Bounds on the charge gap of a sawtooth ring of 3 triangles in the Hubbard model

The six sites have one orbital each, and the nine bonds are 1–2–3, 1–3, 1–4, 1–5, 2–4, 2–6, 3–5 and 3–6. The Hamiltonian is H = −t Σ hᵢⱼ + U Σ nᵢ↑nᵢ↓, where hᵢⱼ = Σσ (c†ᵢσ cⱼσ + h.c.) hops along a bond. Here t = −1 and U = 8, so energies are in units of |t|.

E(N) is the lowest energy of this finite lattice model with N electrons and any spin. We bound Δ = E(7) + E(5) − 2E(6).

Bounds are rounded outwards (lower ones down, upper ones up). Differences and percentages come from the printed numbers.

The one-electron levels are −1.618 (twice), −1.236, 0.618 (twice) and 3.236, so six free electrons close a shell below a gap of 1.854.

energy | N = 5 | N = 6 | N = 7 | second difference
free electrons | −7.708 | −8.944 | −8.326 | 1.854
least interaction energy | 0 | 0 | 8 | 8
best determinant found (upper bounds) | −3.402 | −1.538 | 4.479 | 4.153
Lanczos vector (upper bounds) | −4.012 | −2.265 | 3.431 | 3.949

The Lanczos vectors have spins 1/2, 0 and 1/2. To prove Δ > 0, lower bounds on E(5) and E(7) must add up to more than 2×(−2.265) = −4.530. For each N we minimize ⟨H⟩ over moments for which ⟨A†B⟩ is a positive semidefinite matrix and ⟨A†(Σnᵢ − N)⟩ = 0, averaging over the six permutations of the sites that preserve H, and verify the dual solution in interval arithmetic. For N = 5 and 7 every multiplet has a member with total Sᶻ = ½, so that is fixed too. Operators that lead to an impossible sector are set to annihilate the state. Rung 0 draws A and B from 1, cᵢσ, nᵢ, nᵢ↑nᵢ↓, cᵢ↑cᵢ↓ and the spins Sᵢ, and each later rung adds a family, all together with adjoints, spin-rotated images and i ↔ j.

rung | added | most moments | seconds | E(5) ≥ | E(6) ≥ | E(7) ≥ | Δ ≥ | Δ ≤
0 | – | 52 | 0.1 | −7.691 | −8.840 | −0.327 | −3.488 | 17.099
1 | nᵢ↓cᵢ↑ on the 6 sites | 72 | 0.1 | −5.192 | −3.439 | 2.574 | 1.912 | 6.297
2 | Sᶻᵢcⱼ↑ + S⁻ᵢcⱼ↓ on the 9 bonds | 173 | 0.3 | −4.424 | −2.595 | 2.981 | 3.087 | 4.609
3 | Sᶻᵢcₖ↑ + S⁻ᵢcₖ↓ on the 6 pairs i, k two bonds apart | 276 | 0.4 | −4.387 | −2.460 | 3.159 | 3.302 | 4.339
4 | c†ᵢσ cⱼσ′ and cᵢσ cⱼσ′ on the 9 bonds | 358 | 0.7 | −4.365 | −2.457 | 3.188 | 3.353 | 4.333
5 | three-site density matrices, ρ ⪰ 0 on the 13 connected triples | 628 | 1.7 | −4.263 | −2.410 | 3.250 | 3.517 | 4.239
6 | nᵢcⱼ↑ on the 9 bonds | 726 | 3.2 | −4.243 | −2.395 | 3.270 | 3.557 | 4.209
7 | Sᶻᵢ(nⱼ↓ − ½)cⱼ↑ + S⁻ᵢ(nⱼ↑ − ½)cⱼ↓ on the 9 bonds | 873 | 6.7 | −4.135 | −2.291 | 3.337 | 3.732 | 4.001
8 | the spin-½ parts of c†cc, one factor per site, on the 13 connected triples | 1740 | 50 | −4.080 | −2.276 | 3.374 | 3.824 | 3.971

Rung 1 is the first to prove Δ > 0. By the last, six electrons are favoured over both 5 and 7 for every chemical potential between −2.265 + 4.080 = 1.815 and 3.374 + 2.265 = 5.639. From rung 1 on, the interaction provably widens the free gap of 1.854. Rung 7 shows that the determinants' 4.153 is too high. The last brackets on the three energies are 0.068, 0.011 and 0.057 wide, which makes that on Δ 0.147 wide, or 3.7% of the trial states' |Δ|.

Rung 8 gives these bounds when it is told less about the sector.

rung 8 with | E(5) ≥ | E(6) ≥ | E(7) ≥ | Δ ≥ | Δ ≤
no condition on Sᶻ | −4.114 | −2.276 | 3.337 | 3.753 | 3.971
only ⟨Σnᵢ⟩ = N | −4.116 | −2.276 | 3.335 | 3.749 | 3.971

These are some of the last rung's uncertified moments, with the symmetry-averaged trial states' in brackets.

moment | N = 5 | N = 6 | N = 7
⟨n₁⟩ | 0.811 (0.806) | 0.996 (0.995) | 1.222 (1.226)
⟨n₄⟩ | 0.856 (0.861) | 1.004 (1.005) | 1.111 (1.107)
Σ⟨nᵢ↑nᵢ↓⟩ | 0.128 (0.135) | 0.286 (0.283) | 1.172 (1.175)

Around other electron numbers, rung 8 gives:

N | E(N) ≥ | E(N) ≤ | Δ ≥ | trial Δ | Δ ≤
2 | −3.237 | −3.236 | – | – | –
3 | −4.473 | −4.472 | 1.108 | 1.128 | 1.130
4 | −4.599 | −4.580 | 0.607 | 0.676 | 0.714
5 | −4.080 | −4.012 | 1.149 | 1.179 | 1.315
6 | −2.276 | −2.265 | 3.824 | 3.949 | 3.971
7 | 3.374 | 3.431 | 1.117 | 1.134 | 1.248
8 | 10.255 | 10.261 | 1.080 | 1.138 | 1.150
9 | 18.228 | 18.229 | 0.136 | 0.143 | 0.145
10 | 26.339 | 26.340 | – | – | –